The lowest energy per electron in the pair-hopping model on the hexagonal close-packed lattice

Spin-½ electrons move on an infinite three-dimensional lattice with sites A and B in each cell. Each cell's bonds, with the far end's cell offset in brackets, are of two types:
  α: A–B, B–A(1,0,0), B–A(0,1,0), B–A(0,0,1), B–A(1,0,1), B–A(0,1,1)
  β: A–A(1,0,0), B–B(1,0,0), A–A(0,1,0), B–B(0,1,0), A–A(1,−1,0), B–B(1,−1,0)
Each site has twelve bonds.

  H = Σ_bonds [−t T_ij − W P_ij],

with T_ij = Σ_σ (c†_iσ c_jσ + h.c.), n_i = n_i↑ + n_i↓ and P_ij = c†_i↑ c†_i↓ c_j↓ c_j↑ + h.c. Here t = 1 and W = −2. What is the least x = x_c for which H + xN ≥ 0 at every electron number N? Then −x_c is the infimum of the energy per electron.

Bounds are rounded outwards (lower ones down, upper ones up), and Lanczos's values of Δ up; a tiny safety margin can shift even round values. Percentages come from the printed bounds.

A lower bound on x_c. A pair of energy Δ shows that x_c ≥ −Δ/2. At wave vector k the one-electron levels solve ε² + (4 cos k₁ + 4 cos k₂ + 4 cos(k₁ − k₂))ε − 6 cos k₃ + 2 cos 2k₁ + 4 cos(k₁ + k₂) − 2 cos(k₁ + k₃) − 2 cos(k₁ − k₃) + 2 cos 2k₂ − 2 cos(k₂ + k₃) − 2 cos(k₂ − k₃) + 4 cos(2k₁ − k₂) − 2 cos(k₁ − k₂ + k₃) − 2 cos(k₁ − k₂ − k₃) + 4 cos(k₁ − 2k₂) + 2 cos(2k₁ − 2k₂) = 0. Apply c†_A↑ c†_A↓ + c†_B↑ c†_B↓, summed over the cells R with phase exp(ik·R) at k = (0, 0, 0), to the empty lattice. Lanczos's recursion from this state has the diagonal elements 24, −8, −128/17, ≈−8.0796, ≈−8.0304 and squared couplings 48, 68, 18908/289, ≈62.900. Numbers marked ≈ are rounded from exact fractions, which the later steps use. Two vectors give Δ = 8 − √(256 + 48) ≤ −9.4355, and further ones −16.6426, −19.6402 and −21.1180.
A larger basis has every configuration, up to translation, that H reaches in a few steps from a pair within one site. With 114 of them, the lowest Δ is about −17.265 at k = (0, 0, 0), −16.640 at (0, 0, π/2), −14.873 at (0, 0, π), −10.787 at (0, π, 0), −10.090 at (0, π, π/2), −9.183 at (0, π, π) and −12.730 at (2π/3, 2π/3, 2π/3). At k = (0, 0, 0) the proved bounds are:
steps | configurations | x_c is at least
1 | 26 | 4.7177
2 | 114 | 8.6326
3 | 306 | 10.0887
4 | 646 | 10.7790
One electron at k = (0, 0, 0) has energy at most −12.0000, so x_c ≥ 12, which is better.

An upper bound. Spread the terms of one cell of H + xN over equivalent places in a cluster operator h, or in several (I, II, …). The whole is then a positive sum of symmetric copies of these, so if the empty state is lowest in each, it is an exact ground state. The table has the least x for which this was proved, with each type of term's total shared equally and with the shares optimized. In equal sharing, each of several clusters counts once for every symmetric copy that it has per cell. All sites are equivalent. Sites are named by position, so B100 is site B of cell (1,0,0).
row | sites | bonds | equal weights | optimized | excess over 12 | seconds
(a) | A000 B000; A000 A010 | 1α; 1β | 12.001 | 12.001 | 0.0083% | <0.1
(b) | A000 B000 A010 | 2α 1β | 12.295 | 12.001 | 0.0083% | <0.1
(c) | A000 B000 A010 A100 | 3α 3β | 12.001 | 12.001 | 0.0083% | <0.1
(d) | B000 A001 B001 A011 A101 | 6α 3β | 12.906 | 12.001 | 0.0083% | <0.1
(e) | B000 A010 B010 A100 B100 A110 | 6α 6β | 12.001 | 12.001 | 0.0083% | 0.2
(f) | A011 B100 A101 B101 A111 A201 | 6α 5β | 12.819 | 12.001 | 0.0083% | 0.2
(g) | A000 B000 A010 B010 A100 B100 A110 | 7α 8β | 12.254 | 12.001 | 0.0083% | 0.6
(h) | A021 B110 A111 B111 A121 A201 A211 | 6α 7β | 13.337 | 12.001 | 0.0083% | 0.6
(i) | A000 B000 A010 B010 A100 B100 A110 B110 | 8α 10β | 12.433 | 12.001 | 0.0083% | 4

Row (a), with sites numbered from 1 as listed, has bonds α 12 in I and β 12 in II. At x = 12.01, take
  h on I = −6 T_12 + 12 P_12 + 12.01(n_1 + n_2)/2.
  h on II = −6 T_12 + 12 P_12 + 12.01(n_1 + n_2)/2.
With 1, 2, … electrons the lowest levels are all positive: about 0.005, 0.01, 12.02, 24.02 on I; 0.005, 0.01, 12.02, 24.02 on II. So x_c ≤ 12.01. The table's 12.001 has a separate certificate, not shown, with less rounded coefficients.

Once optimized, all rows tie. Result: 12 ≤ x_c ≤ 12.001. So no larger complex can lie more than 0.001 per electron below the best of the trial states. The upper bound comes from the separate certificate for row (a).